Three electrons in a lattice of four wells, in one dimension

Three electrons (ħ = m = 1) move in the continuum between hard walls at x = ±4, in the potential v(x) = cos(πx). They have the softened Coulomb repulsion w(r) = 0.5/√(r² + 0.25). E is the lowest doublet, and E′ the lowest quartet.

Bounds, including those on w, one-electron levels and Onsager's cost, are rounded outwards (lower ones down, upper ones up). Gaps come from the printed numbers.

The lowest one-electron levels are:
orbital | free wavenumber | energy to first order in v | certified at least
1 | (1/8)π | 0.077 + 0 | −0.029
2 | (1/4)π | 0.308 + 0 | 0.178
3 | (3/8)π | 0.694 + 0 | 0.489
4 | (1/2)π | 1.234 − 0.500 | 0.709
Dropping w gives E ≥ −2 × 0.029 + 0.178 = 0.120, and w ≥ w(8) ≥ 0.062 for each of three pairs raises that to 0.306.

Onsager: w is positive definite, so the three electrons with countercharges 0.7, 0.9 and 0.7 at −2.5, 0 and 2.5 have energy ≥ 0, self-terms included. In place of their repulsion, v gains 0.7w(|x + 2.5|) + 0.9w(|x|) + 0.7w(|x − 2.5|), at a cost of ½(3 + 0.7² + 0.9² + 0.7²)w(0) + 1.26w(2.5) + 0.49w(5) ≤ 2.691. The new levels give E ≥ 2 × 0.773 + 0.935 − 2.691 = −0.210, worse than dropping w.

A preliminary trial state gives E ≤ 0.96. Bazley's inequality w ≥ P[P(w + c)⁻¹P]⁻¹P − c holds for any projection P and shift c > 0. If P keeps the orbital products with energy under the cutoff 0.96 + 3c, all others stay at or above 0.96, and a finite matrix gives the bound. Projected singly, the pairs in the orbitals (1,1,2), even or odd under exchange, would trade means for harmonic means:
pair | number | ⟨w⟩ | 1/⟨1/(w + 0.3)⟩ − 0.3
(1,1) even | 1 | 0.423 | 0.339
(1,2) odd | 1.5 | 0.343 − 0.152 ≈ 0.191 | 0.176
(1,2) even | 0.5 | 0.343 + 0.152 ≈ 0.495 | 0.407
First order is about 0.120 + 0.423 + 1.5 × 0.191 + 0.5 × 0.495 ≈ 1.077. The cutoff 1.86 keeps 19 doublets and gives 0.944. The best trial state's main configurations in the first eight orbitals have these uncertified weights.
orbitals | energy | in that matrix's lowest state | in the best trial state
(1,1,2) | −2 × 0.029 + 0.178 = 0.120 | 0.8507 | 0.8364
(1,2,3) | −0.029 + 0.178 + 0.489 = 0.638 | 0.0856 | 0.0916
(1,1,4) | −2 × 0.029 + 0.709 = 0.651 | 0.0405 | 0.0448
(1,3,4) | −0.029 + 0.489 + 0.709 = 1.169 | 0.0095 | 0.0100
(2,3,3) | 0.178 + 2 × 0.489 = 1.156 | 0.0074 | 0.0082
(2,4,4) | 0.178 + 2 × 0.709 = 1.596 | 0.0034 | 0.0038
(2,2,4) | 2 × 0.178 + 0.709 = 1.065 | 0.0022 | 0.0026
all others | – | 0.0007 | 0.0026

Rayleigh–Ritz gives upper bounds, and gaps are relative to w's effect, 0.839.
c | cutoff | states | lower | upper | gap | time
0.3 | 1.86 | 19 | 0.944 | 0.964 | 2.4% | 80 ms
1 | 3.96 | 50 | 0.9547 | 0.9606 | 0.70% | 0.099 s
2 | 6.96 | 122 | 0.9580 | 0.9592 | 0.14% | 0.13 s
5 | 15.96 | 444 | 0.958822 | 0.958914 | 0.011% | 0.35 s
10 | 30.96 | 1253 | 0.9588846 | 0.9588930 | 0.0010% | 2.1 s
At the fixed cutoff 15.96, c = 0.25 gives 0.958276, c = 2.5 gives 0.958748, c = 5 gives 0.958822 and c = 5.5 gives only the omitted states' 15.96 − 3 × 5.5 = −0.54. Altogether 0.9588846 ≤ E ≤ 0.9588930.

The same method encloses the other state.
state | bound without w | main orbitals and weight | lower | upper | minus E
lowest quartet | 0.638 | (1,2,3), 97% | 1.2115471 | 1.2115496 | [0.2526541, 0.2526650]

Other repulsions give:
w | E | E′ − E
0.05/√(r² + 0.25) | [0.21527, 0.21528] | [0.48294, 0.48296]
0.125/√(r² + 0.25) | [0.35212, 0.35214] | [0.43406, 0.43409]
0.25/√(r² + 0.25) | [0.56798, 0.56804] | [0.36250, 0.36257]
0.75/√(r² + 0.25) | [1.30579, 1.30591] | [0.17793, 0.17806]